A moment bootstrap for the Hubbard model on the strained honeycomb lattice at n = 1

Spin-½ electrons move on an infinite two-dimensional lattice with sites A and B in each cell. Each cell's bonds, with the far end's cell offset in brackets, are of two types:
  α (zigzag chains): B–A(1,0), B–A(0,1), with t = 1
  β (between chains): A–B, with t = 0.7
Each site has three bonds.

  H = −Σ_bonds t T_ij + Σ_sites (U/2) q_i²,

with T_ij = Σ_σ (c†_iσ c_jσ + h.c.) and q_i = n_i − 1. Here U = 8. There is n = 1 electron per site, and e is the ground-state energy per site. Which families of operators raise the lower bound on e most?

Bounds on e are rounded outwards (lower ones down, upper ones up). Gaps and percentages come from the rounded bounds.

For any operators O_a, the matrix ⟨O_a† O_b⟩ is positive semidefinite. The expectation values (moments) of a ground state averaged over the symmetries of H, particle–hole included, obey this. So the least energy of all symmetric moments that do, and that have the given density, is a lower bound, which a sum of squares certifies. Sites are named by position, so B10 is site B of cell (1,0). The equation of motion
  [c↑(A11), H] = −[c↑(B01) + c↑(B10)] + 8(n↓(A11) − ½) c↑(A11) − 0.7 c↑(B11)
suggests which O to try.

Positive density matrices on single bonds, kept throughout, give e ≥ −1.3601. At that optimum the amplitudes g = ⟨c†_i↑ c_j↑⟩ around a site have Σg² = 3 × 0.4018² ≈ 0.484, above Pauli's limit ⟨n↑⟩(1 − ⟨n↑⟩) = 0.500 × 0.500 ≈ 0.250. Operators are taken from windows: those of radius 0 to 3, counted in bonds, around the sites B01 A02 B10 A11 A20 hold 5, 12, 23 and 36 sites. Taking as O every c_i and c†_i in the largest window gives −1.1267. That optimum has Σg² = 3 × 0.26488² ≈ 0.210. The site is empty, spin up, spin down or doubly occupied with probabilities 0.038, 0.462, 0.462 and 0.038, for which Cauchy–Schwarz allows 0.462(√0.038 + √0.038)² ≈ 0.070, so no state has these moments. Adding b_iσ = (2n_i,−σ − 1)c_iσ gives −0.5195. With windows of radius 0, 1, 2 and 3 this bound is −0.8785, −0.5322, −0.5204 and −0.5195.

Upper bounds come from trial states. Uncorrelated sites, filled at random so as to minimize just the on-site terms, have energy 0. A Hartree–Fock state (local spins up to 0.46, hardly any net spin) gives e ≤ −0.3037. Separate strips holding 8/9 of the bonds, in matrix-product states of bond dimension 120, give e ≤ −0.3543. A gap is the distance from a lower bound to −0.3543, relative to the energy 0.3543 gained over the uncorrelated sites.

Each round now tries every remaining family and keeps the best. One-site operators fill the window of radius 2, and the others that of radius 1, which has 11 bonds. Here a pair i, j is a bond; a triple i, j, k is any three connected sites; l is two bonds from i; S is the spin. Adjoints and all spin components are included. The 4-site ρ is the density matrix of the sites A00 B00 A01 A10. A ground state also has ⟨[H, O]⟩ = 0, which is tried for number-conserving O of low degree whose equation needs no new moments. Trials above a size limit were skipped. Each entry is the rise of the rounded lower bound, in percent of the distance 0.1652 from −0.5195 to the upper bound, and 0 stands for anything under 0.05.
family | new moments at first | round 1 | round 2 | round 3 | round 4 | round 5 | round 6
{n_i, n_i², S_i, c†_i c_j} | 168 | 0 | 0 | 0 | 0 | 0.1 | 0
{c_i c_i, c_i c_j} | 56 | 0 | 0 | 0 | 0 | 0.1 | 0
q_i c_j | 112 | 13.7 | 0.4 | 0.4 | 1.0 | 1.8 | kept
S_i c_j | 132 | 48.5 | kept | kept | kept | kept | kept
c†_i c_j c_j | 111 | 2.7 | 0.1 | 0.2 | 1.8 | kept | kept
S_i S_j | 40 | 0 | 0 | 0 | 0 | 0 | 0
q_i q_j | 16 | 0 | 0 | 0 | 0 | 0 | 0
c†_i c_j c_k | 790 | 8.1 | 3.9 | not tried | not tried | not tried | not tried
S_i c_l | 282 | 10.9 | 7.1 | kept | kept | kept | kept
4-site ρ | 256 | 23.7 | 2.9 | 0.4 | kept | kept | kept
⟨[H, O]⟩ = 0 | 0 | 0 | 0.1 | 0.2 | 0.2 | 0.2 | 0.4
Once 4-site ρ is in, the gain from c†_i c_j c_j grows from 0.2% to 1.8%. Most of what 4-site ρ offered in round 1 is also supplied by S_i c_j. Most of what q_i c_j offered in round 1 is also supplied by S_i c_j.

In the ladder each row adds to those above it. The last columns are some uncertified means at one optimum. Sums and limits use their unrounded values.
added | moments | largest matrix | seconds for this solve alone | lower bound | gap | q_i² | T_ij on α | T_ij on β | S_i·S_j on α | S_i·S_j on β | Σg² | its Cauchy–Schwarz limit
bonds only | 13 | 4 | <0.1 | −1.3601 | 284% | 0.202 | 1.607 | 1.607 | −0.598 | −0.598 | 0.484 | 0.161
c_i | 41 | 36 | <0.1 | −1.1267 | 218% | 0.076 | 1.060 | 1.060 | −0.693 | −0.693 | 0.210 | 0.070
b_i | 102 | 72 | <0.1 | −0.5195 | 47% | 0.095 | 0.725 | 0.494 | −0.521 | −0.422 | 0.081 | 0.086
S_i c_j | 234 | 94 | 0.2 | −0.4393 | 24% | 0.097 | 0.674 | 0.434 | −0.398 | −0.239 | 0.068 | 0.087
S_i c_l | 614 | 130 | 0.8 | −0.4275 | 21% | 0.096 | 0.663 | 0.422 | −0.378 | −0.214 | 0.066 | 0.087
4-site ρ | 852 | 130 | 1 | −0.4269 | 20% | 0.096 | 0.664 | 0.419 | −0.379 | −0.207 | 0.066 | 0.087
c†_i c_j c_j | 1035 | 152 | 2 | −0.4240 | 20% | 0.095 | 0.660 | 0.416 | −0.384 | −0.207 | 0.065 | 0.086
q_i c_j | 1248 | 174 | 3 | −0.4211 | 19% | 0.095 | 0.657 | 0.413 | −0.387 | −0.213 | 0.065 | 0.086
⟨[H, O]⟩ = 0 | 1248 | 174 | 3 | −0.4205 | 19% | 0.096 | 0.660 | 0.410 | −0.387 | −0.212 | 0.065 | 0.087
A spin with three neighbours has Σ_j S_i·S_j ≥ −1.25. In the row 'b_i', a site holds a spin with probability 0.905, which allows −1.131, yet the sum is −1.463. The later rows respect this to 0.01.

From the bound −0.4205 after round 6, leaving out c_i costs 0.0553; b_i costs 0.0419; S_i c_j costs 0.0181; S_i c_l costs 0.0071; c†_i c_j c_j costs 0.0043; q_i c_j costs 0.0031; 4-site ρ costs 0.0030; ⟨[H, O]⟩ = 0 costs 0.0006.

The gap 0.0662 of the best bound splits among the terms of H by the difference of their uncertified means:
term | coefficient per site | mean in the bound | in the best trial state | part of the gap
q_i² | 4 | 0.0957 | 0.0799 | −0.063
T_ij on α bonds | −1 | 0.6596 | 0.6005 | 0.059
T_ij on β bonds | −0.35 | 0.4101 | 0.2093 | 0.070

Result: −0.4205 ≤ e ≤ −0.3543, a gap of 19%. The best mean-field energy found, −0.3037, is too high by 0.0506 to 0.1168.